Conditions for an energy difference from 2-RDM bounds: 6 electrons in 5 orbitals of the singlet [CH]N=N with its N2–N3 bond stretched to 1.35 Å

The singlet CH₂N₂ (SMILES [CH]N=N, with its heavy atoms numbered from the left), with its N2–N3 bond stretched from 1.21 to 1.35 Å. Bond lengths in Å: C–N2 1.18. We keep 6 electrons in 5 delocalized RHF/6-31G* orbitals, named by their main parts, and freeze the other 16. Filled in the mean field: 1 = π(N2–N3) + π′(C–N2), 2 = π(C–N2), 3 = π(N2–N3) − π′(C–N2). Empty: 4 = π*(C–N2), 5 = π*(C–N2–N3).

H = Σ h_pq E_pq + ½ Σ (pq|rs)(E_pq E_rs − δ_qr E_ps), where E_pq = a_p†a_q + b_p†b_q, and a and b annihilate up and down electrons. Our bounds are for this finite model, defined by these rounded integrals, with h_pq = h_qp, (pq|rs) = (qp|rs) = (rs|pq) and all others zero. Repulsion integrals under 5 were replaced by their mean field. All energies are in millihartree.
h11 = −2647, h22 = −2703, h33 = −2078, h44 = −2193, h55 = −2208, h12 = −6, h13 = 73, h14 = 19, h15 = 295, h24 = 231, h25 = −27, h35 = 53
(11|11) = 484, (11|22) = 470, (11|33) = 374, (11|44) = 442, (11|55) = 489, (22|22) = 558, (22|33) = 335, (22|44) = 514, (22|55) = 478, (33|33) = 431, (33|44) = 343, (33|55) = 395, (44|44) = 532, (44|55) = 466, (55|55) = 521
(12|12) = 20, (13|13) = 99, (14|14) = 15, (15|15) = 121, (23|23) = 6, (24|24) = 142, (25|25) = 16, (34|34) = 10, (35|35) = 110, (45|45) = 20
(11|13) = −22, (11|14) = −6, (11|15) = −83, (11|24) = −65, (11|25) = 6, (11|35) = −14, (22|13) = −53, (22|14) = −6, (22|15) = −87, (22|24) = −72, (22|25) = 9, (22|35) = −43, (33|13) = 48, (33|15) = 26, (33|24) = −11, (33|35) = 52, (44|12) = 5, (44|13) = −68, (44|15) = −39, (44|24) = −5, (44|35) = −67, (55|13) = −24, (55|14) = −5, (55|15) = −70, (55|24) = −58, (55|25) = 7, (55|35) = −20
(12|23) = −6, (12|25) = −7, (12|34) = −6, (12|45) = 16, (13|15) = −9, (13|23) = −6, (13|24) = −46, (13|35) = 98, (14|15) = 9, (14|24) = 11, (14|25) = 12, (14|34) = −7, (15|24) = 93, (15|25) = −9, (15|35) = −15, (23|34) = 5, (23|35) = −6, (23|45) = −6, (24|25) = −9, (24|35) = −51, (25|34) = −5, (34|45) = −8

Let Δ be the energy of the lowest triplet with 6 electrons less that of the lowest singlet with 6, which is a spin gap within these orbitals. The difference of two lower bounds only estimates Δ. A rigorous window takes each lower bound against the other state's upper bound, so its width is the sum of the two gaps. Which conditions narrow it? The variational 2-RDM (two-electron reduced density matrix) lower bound, or bootstrap, is a semidefinite program. Its unknowns are the one- and two-body moments (expectation values), and it minimizes ⟨H⟩ under conditions that the true state meets. The moments that it finds, the minimizer, need not be those of any state. They can be taken real, and averaged over spin rotations. For an open shell, averaging over rotations makes the program smaller but the bound weaker. We start with the sum rules ⟨N⟩ = 6, ⟨E_pq N⟩ = 6⟨E_pq⟩ and ⟨S²⟩ = 0 for the singlet, or ⟨N⟩ = 6, ⟨E_pq N⟩ = 6⟨E_pq⟩ and ⟨S²⟩ = 2 for the triplet, and with ⟨O†O⟩ ≥ 0 for every O that removes two electrons (the P condition), adds two (Q) or moves one (G). At each step we try further conditions, going on to larger ones, up to a limit, if none gains much. We shortlist them by their results, and from that list keep for both states the cheapest that narrows the window at least half as much as the best. Where a cost differs between the states we give the larger.

For orbital 1, say, α1 = a1†a1, β1 = b1†b1, α1′ = 1 − α1, n1 = E11, m1 = 2 − n1, q1 = n1 − 1, S1 is its spin, and z1 and s1 project on zero and single occupation. Numbers are computed in floating point unless they are called proved. Proved bounds are rounded outwards. Unproved energies and gains can be off by 1 in their last digit, as we round them so that they add up. Working uses the printed numbers, an expectation value given without working uses the unrounded moments, and a 0 may be a small number rounded.

The upper bounds come from trial states. Their main configurations are given as the number of electrons in each orbital, with their weights rounded down.
With 6 electrons, the lowest singlet eigenvector is at −8989.629, with 22200 93.6%, 20220 1.5%, 22002 1.4%, 11211 1.3%, 02202 0.69%, 21111 0.58%.
With 6 electrons, the lowest triplet eigenvector is at −8767.092, with 22110 89.4%, 12210 3.6%, 12111 1.9%, 22011 1.7%, 02112 1.0%, 11121 1.0%.
They put Δ at 222.537.

Step 1. P, Q and G leave gaps of 3.419 and 71.148. So the difference of the two lower bounds has an error of −67.729, and the window on Δ has width 74.567.

We look at the singlet. We show a few of the moments, rounded, in units of 10⁻⁴. We mostly pick ones that differ a lot from the trial state's, or that a test below depends on.
moment | meaning | trial state | minimizer
n4 | electrons in π*(C–N2) | 573 | 687
m1m3 | holes in orbital 1 times holes in orbital 3 | 16 | 126
m2n4 | holes in π(C–N2) times electrons in π*(C–N2) | 892 | 1046
m3n4 | holes in orbital 3 times electrons in π*(C–N2) | 106 | 312
n4n5 | electrons in π*(C–N2) times electrons in π*(C–N2–N3) | 263 | 481
E42² | a pair from π(C–N2) to π*(C–N2) | −2502 | −2661
E41E52 | electrons from orbital 1 to π*(C–N2) and from π(C–N2) to π*(C–N2–N3) | 537 | 369
Against the trial state, the minimizer changes the terms of H that move no electrons by +5.83. Among the others, it saves most on moving two electrons from orbital 1 and π(C–N2) to π*(C–N2) and π*(C–N2–N3) (−2.32), then a pair from π(C–N2) to π*(C–N2) (−2.26), then a pair from orbital 1 to π*(C–N2–N3) (−2.15).
With K = n4 + n5 electrons excited, ⟨K(K − 1)⟩/⟨K⟩ would be 1 for double excitations alone. It is 1.07 in the trial state and 1.37 in the minimizer, whose excitations come in larger bunches.

To find the numbered tests, we scan thousands of simple inequalities at the minimizer, and pick a few that it breaks, favouring short ones with a large estimated gain.

Erdahl's T2 condition is ⟨O†O + OO†⟩ ≥ 0 for any sum O of products of a creator followed by two annihilators. The three-body terms cancel.
(1) This tests the amplitude for moving two electrons from π(C–N2) and π*(C–N2) to orbital 1 and π*(C–N2–N3) with the T2 operators u = a5†a2a4, v = b4†b1a4 and w = b5†b2a4, writing (u,v) for ⟨u†v + vu†⟩.
(u,u) = ⟨α2α4α5′ + α2′α4′α5⟩ = ⟨α4 − α2′α4 + α2′α5 − α4α5⟩ = 344 − 311 + 68 − 98 = 3
(v,v) = ⟨β1α4β4′ + β1′α4′β4⟩ = ⟨α4 − β1′α4 + β1′β4 − α4β4⟩ = 344 − 72 + 56 − 223 = 105
(w,w) = ⟨β2α4β5′ + β2′α4′β5⟩ = ⟨α4 − β2′α4 + β2′β5 − α4β5⟩ = 344 − 212 + 68 − 142 = 58
(u,v) = ⟨a5†b1†b4a2⟩ = −29
(u,w) = ⟨a2†b5†b2a5⟩ = −36
(v,w) = ⟨−b1†b5†b4b2⟩ = −1
For O = 3u + v + w, (O,O) = 9(3) + 105 + 58 + 6(−29) + 6(−36) + 2(−1) = −202, which is impossible. The trial state gives 130.

We look at the triplet. The unit is now 10⁻³.
moment | meaning | trial state | minimizer
q4 | excess electrons in π*(C–N2) | 12 | −574
s4 | π*(C–N2) singly occupied | 981 | 393
m2q4 | holes in π(C–N2) times excess electrons in π*(C–N2) | 12 | 82
S1·S4 | spin correlation of orbital 1 and π*(C–N2) | 11 | 17
E42² | a pair from π(C–N2) to π*(C–N2) | 0 | −215
Against the trial state, the minimizer changes the terms of H that move no electrons by −72.49. Among the others, it saves most on moving a pair from π(C–N2) to π*(C–N2) (−30.49), then two electrons from orbital 1 and π(C–N2) to π*(C–N2) and π*(C–N2–N3) (−23.23), then a pair from orbital 3 to π*(C–N2–N3) (−16.51).

(2) X = α4 + β4 − α2′ takes integer values, so X(X − 1) ≥ 0.
⟨½X(X − 1)⟩ = ⟨α2′ − α2′α4 − α2′β4 + α4β4⟩ = 133 − 72 − 101 + 16 = −24, which is impossible. The trial state gives 9.6.

(3) The spin of π*(C–N2) can couple to orbital 1 only while that holds one electron, and S1·S4 is −¾ in a singlet and ¼ in a triplet. So S1·S4 ≤ ¼ s1.
⟨¼ s1 − S1·S4⟩ = ¼(45) − 17 = −5.75, which is impossible. The trial state gives 5.7. Mixing in 5.75/11.45 ≈ 50% of the trial state would repair it, so alone it can close at most that much of the gap.

T1 is like T2, but for products of three annihilators. Braces limit O to some orbitals. Three sets in braces give the orbitals for each of O's three factors. Doublet or quartet limits O to that spin. We can ask that a few orbitals have a positive reduced density matrix, with only the electron numbers and spins that the other orbitals can complete. Its higher moments are new unknowns, shared with any other condition on those orbitals.
A condition's cost is its number of Lagrange multipliers: one for an equation or inequality, and r(r + 1)/2 for each spin block with r rows, which makes 1000 for P, Q and G. Its gain is the rise in the bound when we add it and solve again.
To search for good orbitals for a type of condition, we estimate the gains of many choices for one state, solve with up to three of the most promising, and list the best for that state. Other candidates may just take the orbitals of a numbered test. In all we solve with 31 conditions, and list 12. From a long list like this one we also drop some at random, but never the best of all for that state.
condition | cost | singlet's gain | triplet's gain | error | width
(3) alone | 1 | 0.000 | 0.498 | −67.231 | 74.069
(1) with any coefficients | 6 | 0.206 | 0.000 | −67.935 | 74.361
density matrix of {2,4} | 15 | 0.008 | 4.276 | −63.461 | 70.283
density matrix of {1,4} | 15 | 0.000 | 0.499 | −67.230 | 74.068
doublet T2 on {1,3,5}†{4}{2,4} | 45 | 0.127 | 5.025 | −62.831 | 69.415
T2 on {4,5}†{4}{1,2} | 46 | 0.268 | 0.000 | −67.997 | 74.299
T1 on {1,3,4,5} | 220 | 0.379 | 8.095 | −60.013 | 66.093
T2 on {1,3}†{4,5}{1,2,3} | 378 | 0.174 | 3.813 | −64.090 | 70.580
T1 on {1,4,5}{2,4,5}{3,4,5} | 461 | 0.763 | 9.316 | −59.176 | 64.488
density matrix of {2,3,4,5} | 475 | 1.569 | 58.266 | −11.032 | 14.732
all of T1 | 875 | 1.858 | 12.386 | −57.201 | 60.323
T2 on {1,3,5}†{2,4}{1,3,4,5} | 1266 | 1.267 | 7.102 | −61.894 | 66.198
We keep the density matrix of {2,3,4,5}, and the gaps become 1.850 and 12.882.

Step 2. The triplet has the larger gap.
moment | meaning | trial state | minimizer
q4 | excess electrons in π*(C–N2) | 12 | −166
s4 | π*(C–N2) singly occupied | 981 | 802
z1 | orbital 1 empty | 12 | 19
m1n5 | holes in orbital 1 times electrons in π*(C–N2–N3) | 76 | 108
E51E42 | electrons from orbital 1 to π*(C–N2–N3) and from π(C–N2) to π*(C–N2) | −133 | −195

The negative eigenvalues of the whole T1 matrix, over spin orbitals, add up to −91 in those units, with most weight on products of the orbitals 145 (18%), 155 (16%), 134 (12%) and 255 (8%). Those of T2 add up to −230, led by 1†13 (14%), 1†15 (13%), 1†14 (12%) and 3†15 (8%).

(4) This tests the amplitude for moving an electron from orbital 1 to orbital 3 with the T2 operators u = b1†a1a3, v = b1†a1a5 and w = b3†a1a3.
(u,u) = ⟨α1β1′α3 + α1′β1α3′⟩ = ⟨α1′ − α1′β1′ − α1′α3 + β1′α3⟩ = 17
(v,v) = ⟨α1β1′α5 + α1′β1α5′⟩ = ⟨α1′ − α1′β1′ − α1′α5 + β1′α5⟩ = 22
(w,w) = ⟨α1α3β3′ + α1′α3′β3⟩ = ⟨α3 − α1′α3 + α1′β3 − α3β3⟩ = 457
(u,v) = ⟨−a5†a3α1′ + a5†a3β1′⟩ = −6
(u,w) = ⟨b3†b1α1′ − b3†b1α3⟩ = −97
(v,w) = ⟨−a5†b3†b1a3⟩ = 54
For O = 4u − v + w, (O,O) = 16(17) + 22 + 457 − 8(−6) + 8(−97) − 2(54) = −85, which is impossible. The trial state gives 62.

(5) This tests the amplitude for moving an electron from orbital 1 to orbital 3 with the T1 operators u = a1a5b5, v = a3a5b5 and w = a1b1a3.
(u,u) = ⟨α1α5β5 + α1′α5′β5′⟩ = ⟨α1′ − α1′α5 − α1′β5 + α5β5⟩ = 45 − 29 − 25 + 20 = 11
(v,v) = ⟨α3α5β5 + α3′α5′β5′⟩ = ⟨1 − α3 − α5 − β5 + α3α5 + α3β5 + α5β5⟩ = 1000 − 521 − 134 − 134 + 85 + 56 + 20 = 372
(w,w) = ⟨α1β1α3 + α1′β1′α3′⟩ = ⟨α3 + α1′β1′ − α1′α3 − β1′α3⟩ = 521 + 19 − 39 − 30 = 471
(u,v) = ⟨−a3†a1 + a3†a1α5 + a3†a1β5⟩ = −85 + 3 + 6 = −76
(u,w) = ⟨−a5†b5†b1a3⟩ = 7
(v,w) = ⟨a5†b5†b1a1⟩ = −116
For O = 20u + 4v + w, (O,O) = 400(11) + 16(372) + 471 + 160(−76) + 40(7) + 8(−116) = −1985, which is impossible. The trial state gives 651.

We solve with 16 conditions, and list 10.
condition | cost | singlet's gain | triplet's gain | error | width
(4) with any coefficients | 6 | 0.000 | 0.203 | −10.829 | 14.529
quartet T1 | 55 | 0.000 | 0.000 | −11.032 | 14.732
(5) for every choice of orbitals | 60 | 0.000 | 0.298 | −10.734 | 14.434
(4) for every choice of orbitals | 60 | 0.000 | 0.188 | −10.844 | 14.544
doublet T2 on {1,3,5}†{1,3}{2,4} | 300 | 0.014 | 0.855 | −10.191 | 13.863
T2 on {1,3}†{1,4}{3,4,5} | 308 | 0.000 | 0.699 | −10.333 | 14.033
T2 on {1,3,5} | 423 | 0.008 | 1.624 | −9.416 | 13.100
quartet T2 on {1,2,3,5}†{1,3,4,5}{2,3,4,5} | 820 | 0.539 | 0.891 | −10.680 | 13.302
all of T1 | 875 | 0.547 | 4.389 | −7.190 | 9.796
T2 on {1,2,3,4,5}†{1,3}{1,3,4,5} | 2155 | 0.216 | 1.638 | −9.610 | 12.878
We keep all of T1, and the gaps become 1.303 and 8.493.

Step 3. The triplet has the larger gap. The unit is now 10⁻⁴.
moment | meaning | trial state | minimizer
n5 | electrons in π*(C–N2–N3) | 795 | 2920
q4 | excess electrons in π*(C–N2) | 118 | −1975
s4 | π*(C–N2) singly occupied | 9807 | 7743
E42² | a pair from π(C–N2) to π*(C–N2) | 1 | −883
E51E42 | electrons from orbital 1 to π*(C–N2–N3) and from π(C–N2) to π*(C–N2) | −1327 | −1785

T2′ extends T2 by letting each of its two squares add its own single annihilators, on any of the same orbitals, to O.
We solve with 5 conditions, and list 4.
condition | cost | singlet's gain | triplet's gain | error | width
quartet T1 | 55 | 0.000 | 0.000 | −7.190 | 9.796
density matrices of {1,2,3}, {1,2,4}, {1,2,5} and {1,3,5} | 364 | 0.013 | 2.413 | −4.790 | 7.370
doublet T2 on {1,3}†{1,3,5}{2,4,5} | 595 | 0.002 | 0.197 | −6.995 | 9.597
T2′ on {1,2,3,4,5}†{1,2,5}{1,2,3,4,5} | 7705 | 0.849 | 2.105 | −5.934 | 6.842
We keep the density matrices of {1,2,3}, {1,2,4}, {1,2,5} and {1,3,5}, and the gaps become 1.290 and 6.080.

For comparison, P, Q and G would leave 1.561 and 58.762 with all of T1 at a cost of 875, or 0.221 and 58.915 with all of T2′ at a cost of 10455.

For the member of the multiplet with Sz = S, which S₊ annihilates, instead of the average over rotations, P, Q and G alone would cost 2795 and leave an energy gap of 0.875 for the triplet.

For the conditions that we kept, the Lagrange multipliers write H as a constant plus terms with nonnegative expectation values (a sum-of-squares certificate, too long to print). Rounding them and the trial states, checking in exact arithmetic and rounding the result outwards proves −8990.919 ≤ E(singlet) ≤ −8989.628 and −8773.173 ≤ E(triplet) ≤ −8767.092.
So 216.455 ≤ Δ ≤ 223.827.